Rydberg blockade on a 16-site fragment of the simple cubic lattice, at detuning Δ = 6

Among 16 atoms, the blockaded pairs are 1–2, 1–5, 2–6, 3–6, 3–9, 4–5, 4–10, 5–6, 5–8, 5–11, 6–7, 6–12, 7–13, 8–14, 9–12, 10–11, 11–12, 11–14, 11–15, 12–13, 12–16, 15–16. No such pair may be doubly excited. In units of half the Rabi frequency, H = −Σ σˣᵢ − Δk on the allowed configurations, where k counts excited atoms and Δ = 6. Bound the lowest energy E₀.

Bounds, including those on Hψ/ψ, ⟨k⟩ and the cliques' levels, are rounded outwards (lower ones down, upper ones up). Widths come from the printed bounds.

Keeping the blockade only inside the cliques {1,2}, {3,9}, {4,10}, {5,11}, {6,7}, {8,14}, {12,13}, {15,16} enlarges the space, which can only lower the energy. Each clique is then a superatom whose drive grows as √size, with lowest level −(6 + √(36 + 4×2))/2 > −6.317, so E₀ ≥ −8×6.317 = −50.536.

Off-diagonal elements are ≤ 0, so E₀ ≥ min Hψ/ψ for any ψ > 0 (Barta). The N(k) configurations with k excitations leave at most F(k) atoms free to be excited. Take ψ = 3.1ᵏ. Then Hψ/ψ (last column) is lowest for an excited set that leaves the most free:
k | N | such a set | its free atoms | F | −k/3.1 − 6k − 3.1F ≥
0 | 1 | {} | {1…16} | 16 | −49.6
1 | 16 | {1} | {3,4,6…16} | 13 | −46.63
2 | 98 | {1,4} | {3,6,7,8,9,11…16} | 11 | −46.75
3 | 304 | {1,4,8} | {3,6,7,9,11,12,13,15,16} | 9 | −46.87
4 | 522 | {1,6,9,13} | {4,8,10,11,14,15,16} | 7 | −47
5 | 496 | {1,4,6,9,13} | {8,11,14,15,16} | 5 | −47.12
6 | 238 | {1,4,6,8,9,13} | {11,15,16} | 3 | −47.24
7 | 44 | {1,4,6,8,9,11,13} | {16} | 1 | −47.36
8 | 2 | {1,4,6,8,9,11,13,16} | {} | 0 | −50.59
So this ψ gives E₀ ≥ −50.59. From above, ψ = 16ᵏ weights the rows by N×256ᵏ, mostly k = 7 (7.9%) and k = 8 (91.9%). The unrounded weights give ⟨k⟩ ≥ 7.917, so E₀ ≤ −(6 + 2/16)⟨k⟩ ≤ −48.49.

Now let ψ be any function of k. Barta gives E₀ ≥ −49.43 if every ratio r(k) = ψ(k+1)/ψ(k) has F(k)r(k) ≤ 49.43 − 6k − k/r(k−1). Rounding each down:
  r(0) = 49.43/16 → 3.089
  r(1) = (49.43 − 6 − 1/3.089)/13 → 3.315
  r(2) = (49.43 − 12 − 2/3.315)/11 → 3.347
  r(3) = (49.43 − 18 − 3/3.347)/9 → 3.392
  r(4) = (49.43 − 24 − 4/3.392)/7 → 3.464
  r(5) = (49.43 − 30 − 5/3.464)/5 → 3.597
  r(6) = (49.43 − 36 − 6/3.597)/3 → 3.92
  r(7) = (49.43 − 42 − 7/3.92)/1 → 5.644
and finally 49.43 − 48 − 8/5.644 ≈ 0.013 ≥ 0. This is a tridiagonal eigenproblem with squared off-diagonals (k+1)F(k) = 16, 26, 33, 36, 35, 30, 21, 8. Rayleigh's upper bound replaces F(k) by its mean (k+1)N(k+1)/N(k), giving 16, 2²×98/16 ≈ 24.5, 3²×304/98 ≈ 27.9, 4²×522/304 ≈ 27.5, 5²×496/522 ≈ 23.8, 6²×238/496 ≈ 17.3, 7²×44/238 ≈ 9.06, 8²×2/44 ≈ 2.91.

Barta's and Rayleigh's bounds, each optimized separately, with parameters counted after symmetry and widths relative to the 1.2988 that driving provably gains below −48:
  ψ(k), from the two tridiagonal eigenvalues (8 parameters): [−49.4202, −48.5083], 70%
  a factor per excited atom (3 parameters): [−50.5330, −49.0187], 117%
  × a function of k (10 parameters): [−49.4202, −49.0188], 31%
  × a factor per free atom (13 parameters, 0.1 s): [−49.3083, −49.2979], 0.80%
  × second-neighbour pair factors (18 parameters): [−49.3081, −49.2979], 0.79%
  eigenvector (all 1721 configurations): [−49.2989, −49.2988]

Eigenvectors also give E₀ ≥ −47.3524 at Δ = 5.75 and −51.2494 at 6.25. By concavity in Δ, the ground state's ⟨k⟩ lies between 4(49.2988 − 47.3524) = 7.7856 and 4(51.2494 − 49.2988) = 7.8024. So a measurement finds one of the 2 maximum independent sets with probability ≥ ⟨k⟩ − 7 ≥ 0.7856 (numerically 0.81).